Counting the levels of SiF²²⁺ under −8 at R = 2.5

An electron in ℝ³ has H = −½Δ − 14/r_A − 9/r_B in atomic units, with A and B fixed 2.5 apart. How many states, not counting spin, lie below E = −8?

Intervals for energies are rounded outwards (lower ends down, upper ends up). The percentage comes from the printed numbers.

The united atom, of charge 23, has n < 23/4 there, or 1 + 4 + 9 + 16 + 25 = 55 states. The classical phase space holds 44.7. None of this is a proof.

With ξ = (r_A+r_B)/2.5, η = (r_B−r_A)/2.5 and axial angular momentum ±m, 2r_Ar_B(H + 8) splits into
X = −∂(ξ²−1)∂ + m²/(ξ²−1) + 25(ξ²−1) − 57.5ξ and Y = −∂(1−η²)∂ + m²/(1−η²) + 25(1−η²) − 12.5η.
Its positive prefactor keeps the number of negative directions, so each pair of eigenvalues with αᵢ + βⱼ < 0 is one level under −8, whose united-atom name has l = j+m and n = i+l+1. On Laguerre and Legendre series X and Y are diagonal plus squares. Dropping all squares gives αᵢ ≥ 10(2i+m+1) − m²/4 − 84.8125 and βⱼ ≥ l(l+1) − 12.5. Keeping the squares among the first N and L coefficients raises these floors, and setting the other coefficients to zero gives ceilings. That brackets the number of levels at each m:
N | L | m=0 | m=1 | m=2 | m=3 | m≥4 | states | time
0 | 0 | 0–32 | 0–23 | 0–15 | 0–9 | 0–7 | 0–140 | 2 ms
2 | 3 | 6–28 | 6–19 | 4–11 | 1–5 | 0–1 | 28–100 | 20 ms
3 | 5 | 13–22 | 9–14 | 4–7 | 1–2 | 0 | 41–68 | 20 ms
4 | 7 | 15–18 | 9 | 4–5 | 1 | 0 | 43–48 | 30 ms
5 | 9 | 15–16 | 9 | 4 | 1 | 0 | 43–44 | 40 ms
6 | 12 | 15 | 9 | 4 | 1 | 0 | 43 | 40 ms

Here are the eigenvalues, each certified to a unit in its last place, and the last β with which each α has a negative sum. All of them grow with m, so the first empty m ends the list.
m = 0: α = −54.1, −41.2, −23.2, −1.5, 23.2, …; β = −2.3, 16.1, 19.8, 27.9, 34.0, 43.6, 55.3, …. −54.1 pairs up to 43.6 (1sσ to 6hσ); −41.2 pairs up to 34.0 (2sσ to 6gσ); −23.2 pairs up to 19.8 (3sσ to 5dσ); −1.5 pairs up to −2.3 (4sσ).
m = 1: α = −49.4, −33.3, −13.3, 10.0, …; β = 8.0, 23.6, 27.0, 34.7, 43.9, 55.5, …. −49.4 pairs up to 43.9 (2pπ to 6hπ); −33.3 pairs up to 27.0 (3pπ to 5fπ); −13.3 pairs up to 8.0 (4pπ).
m = 2: α = −44.0, −25.5, −3.5, …; β = 18.3, 30.6, 35.7, 44.9, …. −44.0 pairs up to 35.7 (3dδ to 5gδ); −25.5 pairs up to 18.3 (4dδ).
m = 3: α = −38.2, −17.5, …; β = 28.8, 38.8, …. −38.2 pairs up to 28.8 (4fφ).
m = 4: α = −32.1, …; β = 39.5, …. No sum is negative.
That makes exactly 15 + 2×(9 + 4 + 1) = 43 states.

Compared with the united atom, 6hπ, 6hσ and 6gσ have sunk below −8 while 5sσ, 5pσ, 5pπ, 5dπ, 5dδ, 5fδ, 5fφ, 5gφ and 5gγ have risen above −8. The last level in is 4sσ, in [−8.532, −8.531], and the first out is 5gφ, in [−7.919, −7.918]. Phase space was 4.0% too high.

At R = 1.25, X's last terms become 6.25(ξ²−1) − 28.75ξ, and Y's 6.25(1−η²) − 6.25η.
m = 0: α = −34.4, −27.0, −18.4, −6.5, 8.0, …; β = −1.0, 7.0, 9.7, 15.5, 23.4, 33.3, 45.2, …. −34.4 pairs up to 33.3 (1sσ to 6hσ); −27.0 pairs up to 23.4 (2sσ to 6gσ); −18.4 pairs up to 15.5 (3sσ to 6fσ); −6.5 pairs up to −1.0 (4sσ).
m = 1: α = −33.84, −24.36, −13.41, −0.01, …; β = 4.32, 10.46, 15.71, 23.50, 33.38, 45.31, …. −33.84 pairs up to 33.38 (2pπ to 6hπ); −24.36 pairs up to 23.50 (3pπ to 6gπ); −13.41 pairs up to 10.46 (4pπ, 5dπ).
m = 2: α = −32.6, −21.4, −8.6, …; β = 10.0, 16.3, 23.9, 33.6, …. −32.6 pairs up to 23.9 (3dδ to 5gδ); −21.4 pairs up to 16.3 (4dδ, 5fδ).
m = 3: α = −30.9, −18.2, −3.9, …; β = 16.8, 24.5, 34.1, …. −30.9 pairs up to 24.5 (4fφ, 5gφ); −18.2 pairs up to 16.8 (5fφ).
m = 4: α = −28.9, −14.8, …; β = 25.2, 34.7, …. −28.9 pairs up to 25.2 (5gγ).
m = 5: α = −26.7, …; β = 35.5, …. No sum is negative.
That makes exactly 16 + 2×(11 + 5 + 3 + 1) = 56 states. From R = 2.5, the list gains 5gγ, 5gφ, 5fφ, 5fδ, 5dπ, 6gπ and 6fσ.

At R = 5, X's last terms become 100(ξ²−1) − 115ξ, and Y's 100(1−η²) − 25η.
m = 0: α = −100.4, −68.1, −30.9, 10.3, …; β = −4.8, 33.7, 42.6, 67.4, 74.9, 94.1, 100.1, 113.4, …. −100.4 pairs up to 100.1 (1sσ to 7iσ); −68.1 pairs up to 67.4 (2sσ to 5fσ); −30.9 pairs up to −4.8 (3sσ).
m = 1: α = −85.5, −50.6, −11.3, …; β = 15.5, 51.7, 60.0, 82.5, 89.1, …. −85.5 pairs up to 82.5 (2pπ to 5gπ); −50.6 pairs up to 15.5 (3pπ).
m = 2: α = −70.3, −33.0, …; β = 35.8, 69.6, 77.2, …. −70.3 pairs up to 69.6 (3dδ, 4fδ).
m = 3: α = −54.9, …; β = 56.1, …. No sum is negative.
That makes exactly 12 + 2×(5 + 2) = 26 states. From R = 2.5, the list gains 7iσ but loses 4fφ, 4dδ, 4dπ, 4pπ, 4pσ, 4sσ, 5gδ, 5fπ, 5dσ, 6hπ and 6gσ.